Cutting planes from counting electrons and coupling spins: 7 electrons in 6 orbitals of CH₂=CH···H···NH₂ with H1 1.20 Å from C2 and 1.41 Å from N

The reacting complex CH₂=CH···H···NH₂, with H1 1.20 Å from C2 and 1.41 Å from N, in a straight line. Bond lengths in Å: C2–C3 1.32. We keep 7 electrons in 6 delocalized ROHF/cc-pVDZ orbitals of the doublet, named by their main parts, and freeze the other 18. Filled in the mean field: 1 = σ(H1–C2) + sp(N), 2 = σ(H1–C2) − sp(N), 3 = π(C2–C3). Half filled: 4 = p(N). Empty: 5 = π*(C2–C3), 6 = σ*(H1–C2).

H = Σ h_pq E_pq + ½ Σ (pq|rs)(E_pq E_rs − δ_qr E_ps), where E_pq = a_p†a_q + b_p†b_q, and a and b annihilate up and down electrons. Our bounds are for this finite model, defined by these rounded integrals, with h_pq = h_qp, (pq|rs) = (qp|rs) = (rs|pq) and all others zero. Repulsion integrals under 10 were replaced by their mean field. All energies are in millihartree.
h11 = −3064, h22 = −2799, h33 = −2068, h44 = −2599, h55 = −1823, h66 = −2109, h12 = 12, h14 = −124, h16 = −33, h24 = 61, h26 = −80, h34 = −2, h35 = −279, h45 = −3, h46 = −2
(11|11) = 546, (11|22) = 499, (11|33) = 265, (11|44) = 469, (11|55) = 281, (11|66) = 524, (22|22) = 503, (22|33) = 267, (22|44) = 460, (22|55) = 287, (22|66) = 469, (33|33) = 448, (33|44) = 199, (33|55) = 461, (33|66) = 342, (44|44) = 609, (44|55) = 207, (44|66) = 388, (55|55) = 503, (55|66) = 374, (66|66) = 641
(12|12) = 185, (14|14) = 60, (15|15) = 10, (16|16) = 92, (24|24) = 68, (25|25) = 14, (26|26) = 78, (35|35) = 133, (46|46) = 49, (56|56) = 16
(11|12) = −21, (11|14) = 40, (11|16) = 32, (11|24) = −25, (11|26) = 61, (11|35) = 62, (11|46) = −18, (22|12) = −40, (22|26) = 30, (22|35) = 65, (22|46) = −15, (33|12) = 83, (33|14) = −28, (33|16) = −27, (33|24) = −54, (33|26) = −55, (33|46) = 49, (44|12) = −118, (44|14) = 66, (44|16) = −14, (44|24) = 53, (44|26) = 58, (44|35) = 35, (44|46) = −88, (55|12) = 98, (55|14) = −34, (55|16) = −34, (55|24) = −62, (55|26) = −67, (55|46) = 58, (66|12) = 114, (66|16) = 57, (66|24) = −72, (66|26) = 16, (66|35) = 97, (66|46) = 37
(12|14) = −43, (12|16) = 34, (12|24) = −74, (12|26) = −53, (12|35) = 37, (12|46) = 69, (14|16) = 10, (14|26) = 38, (14|35) = −13, (14|46) = −31, (15|25) = 11, (15|56) = −11, (16|26) = 54, (16|35) = −15, (23|25) = 11, (23|56) = −10, (24|26) = 20, (24|35) = −22, (24|46) = −31, (25|56) = −13, (26|35) = −26, (26|46) = −38, (35|46) = 20, (36|56) = 11

How far can a lower bound on the energy E of the lowest doublet be raised by linear inequalities that can be derived by hand, with no new matrix conditions? The variational 2-RDM (two-electron reduced density matrix) lower bound, or bootstrap, is a semidefinite program. Its unknowns are the one- and two-body moments (expectation values), and it minimizes ⟨H⟩ under conditions that the true state meets. The moments that it finds, the minimizer, need not be those of any state. They can be taken real, and averaged over spin rotations. For an open shell, averaging over rotations makes the program smaller but the bound weaker. We start with the sum rules ⟨N⟩ = 7, ⟨E_pq N⟩ = 7⟨E_pq⟩ and ⟨S²⟩ = ¾, and with ⟨O†O⟩ ≥ 0 for every O that removes two electrons (the P condition), adds two (Q) or moves one (G). At each step we try several further conditions, and keep the cheapest that gains at least half as much as the best.

For orbital 1, say, α1 = a1†a1, β1 = b1†b1, α1′ = 1 − α1, n1 = E11, m1 = 2 − n1, S1 is its spin, and z1, s1 and d1 project on zero, single and double occupation. A configuration lists the number of electrons in each orbital. The upper bound comes from a truncated configuration-interaction (CI) trial state, here CISD (up to two electrons moved from 222100), at −11128.326. Its main configurations, with their weights rounded down, are 222100 95.0%, 220120 3.2%, 212101 0.22%, 112102 0.18%, 122101 0.18%, 112201 0.17%. We build several such states with the help of full CI, which is affordable here, and pick one with a small error. Full CI also guides the search, by showing how much is left to gain. Numbers are computed in floating point unless they are called proved. Proved bounds are rounded outwards. Unproved energies and gains can be off by 1 in their last digit, as we round them so that they add up. Working uses the printed numbers, an expectation value given without working uses the unrounded moments, and a 0 may be a small number rounded.

Step 1. P, Q and G give −11136.330, which leaves a gap of 8.004. We show a few of the moments, rounded, in units of 10⁻⁴. We mostly pick ones that differ a lot from the trial state's, or that a test below depends on.
moment | meaning | trial state | minimizer
d5 | π*(C2–C3) doubly occupied | 326 | 390
d6 | σ*(H1–C2) doubly occupied | 57 | 98
S3·S4 | spin correlation of π(C2–C3) and p(N) | 0 | 68
S4·S5 | spin correlation of p(N) and π*(C2–C3) | 0 | 150
S4·S6 | spin correlation of p(N) and σ*(H1–C2) | −22 | −102
E53² | a pair from π(C2–C3) to π*(C2–C3) | −3508 | −3697
E61² | a pair from orbital 1 to σ*(H1–C2) | −822 | −1176
Against the trial state, the minimizer changes the terms of H that move no electrons by +14.56. Among the others, it saves most on moving a pair from orbital 1 to σ*(H1–C2) (−3.25), then a pair from π(C2–C3) to π*(C2–C3) (−2.52), then an electron from orbital 2 to σ*(H1–C2) (−2.29).

To find the numbered tests, we scan thousands of simple inequalities at the minimizer, and pick a few that it breaks, favouring short ones with a large estimated gain.

(1) Let T = S1 + S4 + S6, the spin of orbital 1, p(N) and σ*(H1–C2), and X = s4 − s1 − s6. If just 4 is singly occupied, X = 1 and a spin is left over, so T² ≥ ¾. Otherwise X ≤ 0. So T² ≥ ¾X.
⟨T² − ¾X⟩ = ⟨(3/2) s1 + (3/2) s6 + 2 S1·S4 + 2 S1·S6 + 2 S4·S6⟩ = (3/2)(56) + (3/2)(43) + 2(−45) + 2(−1) + 2(−102) = −147.5, which is impossible. The trial state gives 155. Mixing in 147.5/302.5 ≈ 49% of the trial state would repair it, so alone it can close at most that much of the gap.

(2) X = β3′ + β4 + α5 − α3′ − β5 takes integer values, so X(X − 1) ≥ 0.
⟨½X(X − 1)⟩ = ⟨α3′ + β5 − α3′β3′ − α3′β4 + β3′β4 − α3′α5 + β3′α5 + α3′β5 − β3′β5 + β4α5 − β4β5 − α5β5⟩ = 394 + 400 − 360 − 230 + 185 − 391 + 376 + 376 − 391 + 157 − 257 − 390 = −131, which is impossible. The trial state gives 1.1.

(3) The spin of p(N) can couple to σ*(H1–C2) only while that holds one electron, and S4·S6 is −¾ in a singlet and ¼ in a triplet. So S4·S6 ≥ −¾ s6.
⟨¾ s6 + S4·S6⟩ = ¾(43) + (−102) ≈ −70, which is impossible. The trial state gives 35. So alone it can close at most 70/105 ≈ 67% of the gap.

A condition's cost is its number of Lagrange multipliers: one for an equation or inequality, and r(r + 1)/2 for each spin block with r rows, which makes 2034 for P, Q and G. Its gain is the rise in the bound when we add it and solve again.
condition | cost | gain
(1) alone | 1 | 0.280
(2) alone | 1 | 0.632
(3) alone | 1 | 0.389
(3) for every choice of orbitals | 30 | 0.459
(1) for every choice of orbitals | 60 | 0.280
(2) for every choice of orbitals | 60 | 0.645
We keep (2) alone, and the gap falls to 7.372.

Step 2.
moment | meaning | trial state | minimizer
d6 | σ*(H1–C2) doubly occupied | 57 | 95
m2n6 | holes in orbital 2 times electrons in σ*(H1–C2) | 171 | 272
S3·S4 | spin correlation of π(C2–C3) and p(N) | 0 | −87
S4·S5 | spin correlation of p(N) and π*(C2–C3) | 0 | 154
E61² | a pair from orbital 1 to σ*(H1–C2) | −822 | −1148

(4) While π*(C2–C3) holds one electron, the other orbitals have spin 0 or 1, to make ½ in all. Then S5·S = ½(S² + S5² − (S − S5)²) is ¾ or −¼. So S5·S ≤ ¾ s5.
⟨S5·S⟩ = ⟨¾ s5 + S1·S5 + S2·S5 + S3·S5 + S4·S5 + S5·S6⟩ = ¾(30) + 6 + 8 + (−12) + 154 + 0 = 178.5
⟨¾ s5 − S5·S⟩ = ¾(30) − 178.5 = −156, which is impossible. The trial state gives 18.1.

(5) W = S4·S6 − S3·S6 vanishes unless σ*(H1–C2) has an unpaired electron. If only orbital 4 has one too, W ≥ −¾, and if only 3 has, W ≥ −¼. If both have, W is 0 in the quartet and ±½√3 in the doublets. So, rounding down, W ≥ −⅞ s6.
⟨⅞ s6 + S4·S6 − S3·S6⟩ = ⅞(44) + (−80) − 23 = −64.5, which is impossible. The trial state gives 44. So alone it can close at most 64.5/108.5 ≈ 59% of the gap.

(6) X = α4 + α6 − α1′ − α2′ takes integer values, so X(X − 1) ≥ 0.
⟨½X(X − 1)⟩ = ⟨α1′ + α2′ + α1′α2′ − α1′α4 − α1′α6 − α2′α4 − α2′α6 + α4α6⟩ = 71 + 109 + 20 − 57 − 61 − 92 − 73 + 39 = −44, which is impossible. The trial state gives 1.2.

condition | cost | gain
(4) alone | 1 | 0.092
(5) alone | 1 | 0.153
(6) alone | 1 | 1.241
(3) alone | 1 | 0.179
(4) for every choice of orbitals | 6 | 0.457
(3) for every choice of orbitals | 30 | 0.193
(5) for every choice of orbitals | 120 | 0.253
We keep (6) alone, and the gap falls to 6.131.

Step 3.
moment | meaning | trial state | minimizer
d5 | π*(C2–C3) doubly occupied | 326 | 387
m1m2 | holes in orbital 1 times holes in orbital 2 | 38 | 104
m3n5 | holes in π(C2–C3) times electrons in π*(C2–C3) | 1320 | 1504
S4·S5 | spin correlation of p(N) and π*(C2–C3) | 0 | 136
E61² | a pair from orbital 1 to σ*(H1–C2) | −822 | −1152

(7) The spin of π(C2–C3) can couple to π*(C2–C3) only while that holds one electron. So S3·S5 ≥ −¾ s5.
⟨¾ s5 + S3·S5⟩ = ¾(16) + (−17) = −5, which is impossible. The trial state gives 0.8.

(8) X = α3′ + β3′ + α6 − α5 − β5 takes integer values, so X(X − 1) ≥ 0.
⟨½X(X − 1)⟩ = ⟨α5 + β5 + α3′β3′ − α3′α5 − β3′α5 − α3′β5 − β3′β5 + α3′α6 + β3′α6 + α5β5 − α5α6 − β5α6⟩ = 395 + 395 + 358 − 382 − 370 − 370 − 382 + 24 + 28 + 387 − 51 − 51 = −19, which is impossible. The trial state gives 7.3. So alone it can close at most 19/26.3 ≈ 72% of the gap.

(9) An orbital that is empty or doubly occupied acts as a spin ½ (Anderson's pseudospin), which adding a pair flips. W = ¼[(n1 − 1)(n2 − 1) + (E12² + E21²)] is a product of the pseudospins of orbitals 1 and 2. It is ¼ or −¾ if neither is singly occupied, and otherwise 0. So W ≤ ¼(1 − s2).
⟨¼(1 − s2) − W⟩ = ⟨¼ m1 + ½ z2 − ¼ m1m2 − ½ E21²⟩ = ¼(145) + ½(38) − ¼(104) − ½(69) = −5.25, which is impossible. The trial state gives 8.4. So alone it can close at most 5.25/13.65 ≈ 38% of the gap.

condition | cost | gain
(7) alone | 1 | 0.020
(8) alone | 1 | 0.090
(9) alone | 1 | 0.026
(4) for every choice of orbitals | 6 | 0.041
(7) for every choice of orbitals | 30 | 0.046
(9) for every choice of orbitals | 30 | 0.026
(8) for every choice of orbitals | 60 | 0.090
(5) for every choice of orbitals | 120 | 0.085
The last addition has cut the gain of (4) for every choice of orbitals from 0.457 to 0.041. We keep (8) alone, and the gap falls to 6.041.

In one more step we solve with 7 conditions, but the one that we would keep narrows the gap by under 1%. We stop without it.

Erdahl's T1 condition is ⟨O†O + OO†⟩ ≥ 0 for any sum O of products of three annihilators. The three-body terms cancel. T2 is like T1, but for products of a creator followed by two annihilators. T2′ extends T2 by letting each of its two squares add its own single annihilators, on any of the same orbitals, to O.
These three additions cost 3, and close 25% of the gap. Leaving out each addition in turn would lose 0.027, 1.220 and 0.090. For comparison, P, Q and G would leave 3.126 with all of T1 at a cost of 2695, or 1.347 with all of T2′ at a cost of 30201. On top of all of T2′, our inequalities would add next to nothing.

For the member of the multiplet with Sz = S, which S₊ annihilates, instead of the average over rotations, P, Q and G alone would cost 5772 and leave an energy gap of 3.300.

For the conditions that we kept, the Lagrange multipliers write H as a constant plus terms with nonnegative expectation values (a sum-of-squares certificate, too long to print). Rounding them and the trial state, checking in exact arithmetic and rounding the result outwards proves −11134.367 ≤ E ≤ −11128.325.
Evaluating the certificate in the trial state shows where the remaining gap is, rounded so as to add up: 0.953 in P, 0.924 in Q, 4.038 in G, 0.002 in (2), 0.071 in (6) and 0.053 in (8). Full CI gives −11129.527, so 1.201 of the gap is the trial state's own error.